Twelve bosons on Haldane's sphere at 2l = 12 with Coulomb repulsion

N = 12 bosons share the 13 orbitals of one Landau level on a sphere, a finite shell with l = 6. That is the value 2l = (4/3) N − 4 of Jain's ν = 3/4 state. With n_m the number of pairs of angular momentum 2l − m (m even), and Haldane's pseudopotentials V_m as coefficients,
H = 0.9542 n₀ + 0.3729 n₂ + 0.2844 n₄ + 0.2465 n₆ + 0.2267 n₈ + 0.2163 n₁₀ + 0.2123 n₁₂.
These are the rounded values for 1/r (in units of e²/εℓ) in the n = 0 Landau level, with r the chord in magnetic lengths ℓ and radius √6. There is no neutralizing background. Bound the ground-state energy E.

After allowing for any numerical error, bounds are rounded outwards (lower ones down, upper ones up), and the certificate's constant down. Gaps come from the printed numbers.

The 7 numbers n_m ≥ 0 sum to 66. Spread evenly over the pair states they give 31.23, the mean energy of all 2,704,156 states. The occupations 2003000050002 of the L_z orbitals give E ≤ 26.17. An unrestricted condensate (60 ms) gives E ≤ 27.29. The best vector in 61,108 occupation states (5 s) gives E ≤ 23.55. Gaps to the best upper bound are given as shares of the 7.68 gained below that mean.

Minimizing ⟨H⟩ over mean n_m, under conditions that every state obeys, bounds E from below. The rank-k density multipole has the square G_k = 12 + 2 Σ R_k(m) n_m ≥ 0, where the 6j symbol in R_k(m) = 13(−1)^m{6 6 12−m; 6 6 k} makes it a polynomial in x = (12 − m)(13 − m)/84 − 1: R₁ = x, R₂ = (84 x² + x − 28)/55.
With G₁ alone, the minimum 19.44 has n₂ = 144/19 and n₄ ≈ 58.42, where R₁ ≈ 0.310, −0.143 and G₁ = 0. Dually, with rounded multipliers, every V_m ≥ 0.3123 + 0.1956 R₁, and Σ R_k n_m ≥ −6, so E ≥ 66·0.3123 − 6·0.1956 ≥ 19.43.
With G₁ and G₂ alone, the minimum 20.82 has n₂ ≈ 34.97, n₄ = 315/19 and n₁₂ = 159/11, where R₂ ≈ −0.357, −0.481, 1.000 and G₁ = G₂ = 0. Dually, again with rounded multipliers, every V_m ≥ 0.3369 + 0.1804 R₁ + 0.0558 R₂, so E ≥ 66·0.3369 − 6·0.2362 ≥ 20.81.
With G₁, …, G₃ alone, the minimum 22.34 has n₀ ≈ 3.07, n₂ ≈ 33.41, n₆ ≈ 13.47 and n₈ = 273/17, where R₃ ≈ 0.393, −0.429, 0.455, 0.062 and G₁ = G₂ = G₃ = 0.
With G₁, …, G₄ alone, the minimum 22.48 has n₀ ≈ 3.41, n₂ ≈ 32.16, n₆ ≈ 18.85, n₈ = 756/85 and n₁₂ = 174/65, where R₄ ≈ 0.208, −0.034, −0.267, −0.367, 1.000 and G₁ = G₂ = G₃ = G₄ = 0.
Each row gives the bound, and the multipole that its minimum violates most, both from unrounded n_m.
conditions | E ≥ | gap | worst multipole | time
G_k, k ≤ 1 | 19.44 | 54% | G₂ = −50 | <1 ms
G_k, k ≤ 2 | 20.82 | 36% | G₃ = −41 | <1 ms
G_k, k ≤ 3 | 22.34 | 16% | G₄ = −8.0 | <1 ms
G_k, k ≤ 4 | 22.48 | 14% | all ≥ 0 | 1 ms
Onsager's choice, subtracting the potential's own multipole expansion, gives 21.48 (gap 27%).

A rounded certificate for the full linear program subtracts
0.183 G₁ + 0.133 G₂ + 0.068 G₃ + 0.017 G₄
from H, leaving the constant −4.8120 and pair energies ≥ 0.4127. So E ≥ 66·0.4127 − 4.8120 ≥ 22.42. The best trial state's excess of 1.13 over that sits, by unrounded values, in G₃ (30%), G₂ (29%), G₄ (23%) and n₄ (14%), with the other 4% in smaller terms. The unrounded certificate, which isn't printed, proves the stronger 22.48.

In all, 22.48 ≤ E ≤ 23.55, with the lower bound from the unrounded certificate.

The mean n_m at each optimum, and the structure factor from all the unrounded n_m (uncertified):
m | x | spread evenly | linear program | best trial
0 | 0.86 | 18.13 | 3.41 | 5.84
2 | 0.31 | 15.23 | 32.16 | 23.96
4 | −0.14 | 12.33 | 0 | 10.74
6 | −0.50 | 9.43 | 18.85 | 13.75
8 | −0.76 | 6.53 | 8.89 | 5.92
10 | −0.93 | 3.63 | 0 | 3.96
12 | −1.00 | 0.73 | 2.68 | 1.82
G_k/12 for k = 1, …, 12, linear program: 0, 0, 0, 0, 2.51, 4.42, 1.70, 1.59, 0.76, 2.72, 1.92, 1.86.
Best trial: 0.00, 0.20, 0.41, 1.27, 1.77, 2.87, 1.93, 1.74, 1.76, 2.22, 1.69, 2.01.

Adding ⟨H⟩ ≤ 23.55 and extremizing each quantity proves that every ground state has 3.41 ≤ ⟨n₀⟩ ≤ 6.26, 17.12 ≤ ⟨n₂⟩ ≤ 33.18, 2.88 ≤ ⟨G₆⟩ ≤ 68.34 and G₁ ≤ 5.84. As L(L + 1) = 42 G₁, its angular momentum is L ≤ 15, out of a possible 72.